Whole electrons as constraints: HBCl⁺ as the B–Cl bond stretches, (8e, 8o)

The model geometry is linear, with these bond lengths in Å: B–Cl 1.60; B–H 1.19. From there B–Cl is set to r = 1.6, 2.3, 2.7 and 3.2 Å, the pieces moving rigidly. At each point H is the Coulomb Hamiltonian of 8 electrons in the 8 active orbitals of a ¹A₁ CASSCF/cc-pVDZ solution, with 7 inner orbitals (5 a₁, 1 b₁, 1 b₂) kept full. This finite model is defined by its integrals in double precision, and its lower bounds say nothing about the continuum.

The active orbitals are rotated to diagonalize their Löwdin population on one side of the bond, A (B and H), assigned to A if that exceeds ½, and made natural within each side. At 3.2 Å, A has orbitals 1, 2 and 3 of these (C2v labels), where outer means beyond the valence shells:
1 (a₁): σ(B–H); B 2s 42%, H 1s 40%
2 (a₁): σ on B; B 2p 56%, B 2s 40%
3 (a₁): σ*(B–H); H 1s 54%, B 2p 26%
4 (b₁): Cl 3pπ
5 (b₂): Cl 3pπ
6 (a₁): Cl 3pσ
7 (b₁): outer Cl pπ
8 (b₂): outer Cl pπ

E(r) is H's lowest singlet eigenvalue, in millihartree (mEh) from −484.549 hartree, and the stretching energy is E(3.2 Å) − E(1.6 Å). Do the density-matrix lower bounds share out fractions of an electron, and what does it buy to forbid that?

Energy bounds are rounded outwards (lower ones down, upper ones up). The gaps and percentages that follow come from the printed numbers.

⟨H⟩ is linear in the one- and two-electron density matrices (the moments), so its minimum under conditions that every state obeys is a lower bound, here certified in interval arithmetic. The minimizing moments are called the optimum. With annihilators a, occupations n = a†a and their total N, ⟨B†B⟩ ≥ 0 for any linear combination B of monomials aa (D), a†a† (Q) or a†a (G). For aaa (T1) or a†aa (T2), the three-electron terms cancel in ⟨B†B + BB†⟩ ≥ 0. The moments are spin-invariant, and obey the sum rules ⟨X(N − 8)⟩ = ⟨XS_z⟩ = 0 for X = 1 or a†a.

A count K, meaning a sum of occupations with integer coefficients, has integer eigenvalues, so ⟨(K − j)(K − j − 1)⟩ ≥ 0 for every whole j. This cut is linear in the moments. It says that if ⟨K⟩ has the fractional part f, then K's variance is at least f(1 − f), where G only asks for 0.

Full CI gives a numerically exact trial state Ψ, and a stretching energy of 229.873 mEh. Each lower bound below is followed by its gap to the trial energy, as a share of that. N_A counts the active electrons on A, and is listed by its mean and variance (rounded and uncertified).
r | E ≤ | N_A in Ψ | E ≥ by DQG | its N_A | E ≥ by DQG+T1+T2 | its N_A
1.6 Å | 0.220 | 3.841, 0.789 | −8.93 (4.0%) | 3.849, 0.767 | 0.006 (0.093%) | 3.842, 0.786
2.3 Å | 136.398 | 3.258, 0.434 | 126.71 (4.2%) | 3.276, 0.420 | 135.938 (0.20%) | 3.259, 0.429
2.7 Å | 198.849 | 3.039, 0.182 | 193.39 (2.4%) | 3.043, 0.179 | 198.763 (0.037%) | 3.039, 0.182
3.2 Å | 230.093 | 3.040, 0.066 | 226.08 (1.7%) | 3.051, 0.069 | 230.059 (0.015%) | 3.040, 0.066
At 3.2 Å neither optimum clearly breaks the cut for N_A, but other counts can still be too sharp. (A's number of orbitals is 3 at 3.2 Å but 5 at 1.6 Å and 5 at 2.3 Å, which shifts N_A between rows by itself.)

At 3.2 Å, Ψ has the leading weights |21022100⟩ 0.917, |22022000⟩ 0.051, |20022200⟩ 0.013, |01222100⟩ 0.0053 (digits are occupations), and the mean occupations 1.98, 1.04, 0.02, 1.99, 1.99, 0.96, 0.01, 0.01. The DQG optimum has 1.98, 1.05, 0.02, 1.97, 1.97, 0.99, 0.01, 0.01. A search over coefficients 0 and ±1 now adds, at first one at a time, cuts that are violated by over 0.001 (n with no arrow counts both spins). Each line describes the optimum under the cuts above it, only the first few are shown, and a sum marked ≈ was taken before rounding. From DQG, each line's cut is the best of up to six tried.

From DQG, where E ≥ 226.08:
K = n₁↑ + n₂↑ + n₃↑ has the mean 1.5254 and the variance 0.2461, below 0.5254×0.4746 = 0.2494 (in Ψ, 1.5202 and 0.2496). Imposing ⟨(K − 1)(K − 2)⟩ ≥ 0 gives E ≥ 226.28, with 5.0% of the gap closed.
K = n₁↑ + n₃↑ + n₆↑ has the mean 1.4986 and the variance 0.2467, below 0.4986×0.5014 = 0.2500 (in Ψ, 1.4806 and 0.2496). Imposing ⟨(K − 1)(K − 2)⟩ ≥ 0 gives E ≥ 226.34, with 6.5% of the gap closed so far.
K = n₄↑ + n₇↑ − n₇↓ has the mean 0.9830 and the variance 0.0149, below 0.9830×0.0170 = 0.0167 (in Ψ, 0.9960 and 0.0044). Imposing ⟨K(K − 1)⟩ ≥ 0 gives E ≥ 226.39, with 7.7% of the gap closed so far.
K = n₅↑ + n₈↑ − n₈↓ has the mean 0.9847 and the variance 0.0129, below 0.9847×0.0153 = 0.0151 (in Ψ, 0.9960 and 0.0044). Imposing ⟨K(K − 1)⟩ ≥ 0 gives E ≥ 226.46, with 9.5% of the gap closed so far.
K = n₄↑ + n₇↑ − n₈↑ has the mean 0.9865 and the variance 0.0122, below 0.9865×0.0135 = 0.0133 (in Ψ, 0.9960 and 0.0045). Imposing ⟨K(K − 1)⟩ ≥ 0 gives E ≥ 226.51, with 11% of the gap closed so far.

At 2.3 Å, the orbitals are 1 [σ(B–H), a₁], 2 [σ on B, a₁], 3 [B 2pπ, b₁], 4 [B 2pπ, b₂], 5 [σ*(B–H), a₁], 6 [Cl 3pπ, b₁], 7 [Cl 3pπ, b₂] and 8 [Cl 3pσ, a₁], with the first 5 on A. Ψ has the leading weights |21000221⟩ 0.460, |22000220⟩ 0.108, |20000222⟩ 0.099, |21010211⟩ 0.094, and the mean occupations 1.98, 0.91, 0.17, 0.17, 0.02, 1.83, 1.83, 1.09. The DQG optimum has 1.98, 0.92, 0.18, 0.18, 0.02, 1.82, 1.82, 1.09.

From DQG, where E ≥ 126.71:
K = n₃↑ + n₆↑ − n₃↓ has the mean 0.9094 and the variance 0.0789, below 0.9094×0.0906 = 0.0824 (in Ψ, 0.9137 and 0.0801). Imposing ⟨K(K − 1)⟩ ≥ 0 gives E ≥ 126.86, with 1.5% of the gap closed.
K = n₄↑ + n₇↑ − n₄↓ has the mean 0.9091 and the variance 0.0788, below 0.9091×0.0909 = 0.0826 (in Ψ, 0.9137 and 0.0801). Imposing ⟨K(K − 1)⟩ ≥ 0 gives E ≥ 127.04, with 3.4% of the gap closed so far.

The lower bounds after up to 21 such cuts each (at most 12 a round), with the share of each gap that the cut for N_A alone closes, and that all of them close (– if the search found none violated by over 0.001 at the start, or there was no gap):
r | DQG and cuts | N_A alone | all cuts | DQG+T1+T2 and cuts | N_A alone | all cuts
1.6 Å | −8.71 (3.9%) | – | 2.4% | 0.006 (0.093%) | – | –
2.3 Å | 127.04 (4.1%) | – | 3.4% | 135.938 (0.20%) | – | –
2.7 Å | 193.93 (2.1%) | – | 9.9% | 198.763 (0.037%) | – | –
3.2 Å | 226.51 (1.6%) | – | 11% | 230.059 (0.015%) | – | –

At 3.2 Å, DQG with cuts (13 s, the whole search included) is still looser than DQG+T1+T2 without (4.2 s). In this orbital space the stretching energy is at least 226.08 − 0.220 = 225.86 mEh by DQG, and at least 230.059 − 0.220 = 229.839 by DQG+T1+T2.